How much charge puts AlH¹³⁺'s 1sσ level at −800/9?

An electron in ℝ³ has H = −½Δ − λ(13/r_A + 1/r_B) in atomic units, with A and B fixed 0.3 apart. 1sσ is the lowest level with axial angular momentum 0. We enclose the coupling λ at which its energy is −800/9.

Bounds are rounded outwards (lower ones down, upper ones up), and the denominator ⟨P·WP⟩ is rounded down. Gaps come from the printed bounds.

Put ξ = (r_A+r_B)/0.3, η = (r_B−r_A)/0.3 and ψ = e^(−2ξ)P(ξ,η). Times 2r_Ar_B, the equation becomes LP = λWP, with W = 4.2ξ + 3.6η ≥ 0.6 and
LP = −(ξ²−1)(P_ξξ − 4P_ξ) − 2ξ(P_ξ − 2P) − (1−η²)(P_ηη − 4P) + 2ηP_η.
L is symmetric for the weight e^(−4ξ), under which ξ and η are independent, with ⟨ξ⟩ = 5/4, ⟨ξ²⟩ = 13/8, ⟨η²⟩ = 1/3, ⟨η⁴⟩ = 1/5, ⟨η⁶⟩ = 1/7, ⟨η⁸⟩ = 1/9, ⟨η¹⁰⟩ = 1/11 and ⟨η¹²⟩ = 1/13.

λ is the lowest eigenvalue of this problem, and Temple's bound needs a floor ρ under the second. The values of 1/λ are the eigenvalues of the attraction relative to −½Δ + 800/9. For one charge Z they are (3/40)Z times 1 (once), 1/2, 1/3, …, from hydrogen's levels at m = 0. By Weyl's inequality, the sum's second is at most A's second plus B's first. So 1/λ₂ ≤ (39/40)(1/2) + (3/40)(1), and ρ = 16/9 will do. Adding the two top ones already gives λ ≥ 20/21.

L acts as
L(1) = 4 + 4ξ − 4η²,
L(η) = 6η + 4ξη − 4η³,
L(η²) = −2 + 10η² + 4ξη² − 4η⁴,
L(η³) = −6η + 16η³ + 4ξη³ − 4η⁵,
L(η⁴) = −12η² + 24η⁴ + 4ξη⁴ − 4η⁶,
so P = 2 + 4η + 4η² + 3η³ + η⁴ has LP = 8ξ + 6η + 16ξη + 20η² + 16ξη² + 32η³ + 12ξη³ + 8η⁴ + 4ξη⁴ − 12η⁵ − 4η⁶ and WP = 8.4ξ + 7.2η + 16.8ξη + 14.4η² + 16.8ξη² + 14.4η³ + 12.6ξη³ + 10.8η⁴ + 4.2ξη⁴ + 3.6η⁵.
Then ⟨P·LP⟩/⟨P·WP⟩ ≈ 207.655/206.270, the mean, is between 1.0067 and 1.0068, so λ ≤ 1.0068. The residual f = LP − 1.01WP is
−0.484ξ − 1.272η − 0.968ξη + 5.456η² − 0.968ξη² + 17.456η³ − 0.726ξη³ − 2.908η⁴ − 0.242ξη⁴ − 15.636η⁵ − 4η⁶.
Averaged over η, f² is about 3.299 − 3.480ξ + 1.523ξ², and its exact coefficients give ⟨f²⟩ ≤ 1.43. The variance is at most ⟨f²/W⟩/⟨P·WP⟩, and W ≥ 0.6 puts that under 1.43/(0.6×206.270) ≤ 0.0116. Temple's bound, mean − variance/(ρ − mean), is λ ≥ 1.0067 − 0.0116/(16/9 − 1.0068) ≥ 0.991.

Goerisch's device recovers what W ≥ 0.6 wastes: for any polynomial w, ⟨f²/W⟩ ≤ 2⟨fw⟩ − ⟨Ww²⟩ + ⟨(f−Ww)²⟩/0.6. From 2.39 at w = 0, the best w of degrees (0,1) in ξ and η gives 2.21 (λ ≥ 0.9928), (1,2) gives 1.64 (λ ≥ 0.9963), (1,4) gives 0.574 (λ ≥ 1.0030), (2,6) gives 0.419 (λ ≥ 1.0040) and (4,8) gives 0.409 (λ ≥ 1.0041).

At w = 0, dropping any term but the 2 from 2 + 4η + 4η² + 3η³ + η⁴ leaves only λ ≤ 1.15 without 4η, only λ ≤ 1.12 without 4η², [0.38, 1.04] without 3η³ and [0.88, 1.02] without η⁴.

Lehmann's method maximizes Temple's bound over all P of given degrees in ξ and η, still with ρ = 16/9. The small w has the same degrees as P, and the large w, which the gap refers to, one more in ξ and two more in η. Each row raises whichever degree turns out to help more.
degrees | λ ≥ (small w) | λ ≥ (large w) | λ ≤ | gap/λ | time
(0,0) | none | none | 1.461 | – | 2 ms
(0,1) | 0.305 | 0.923 | 1.104 | 18% | 3 ms
(0,2) | 0.929 | 0.990 | 1.021 | 3.1% | 4 ms
(0,3) | 0.9922 | 1.0025 | 1.0075 | 0.50% | 6 ms
(0,4) | 1.00366 | 1.00558 | 1.00620 | 0.062% | 8 ms
(0,5) | 1.00517 | 1.00600 | 1.00613 | 0.013% | 10 ms
(1,5) | 1.005979 | 1.006051 | 1.006085 | 0.0034% | 30 ms
(1,6) | 1.0060497 | 1.0060767 | 1.0060816 | 0.00049% | 40 ms
(2,6) | 1.0060763 | 1.0060796 | 1.0060810 | 0.00014% | 0.1 s

By scaling, charges 13 and 1 at the distance 0.3λ have the energy (−800/9)/λ². By the virial theorem, distance times energy falls as they part, so AlH¹³⁺ at 0.3 has 1sσ above (−800/9)/1.006079 ≥ −88.36.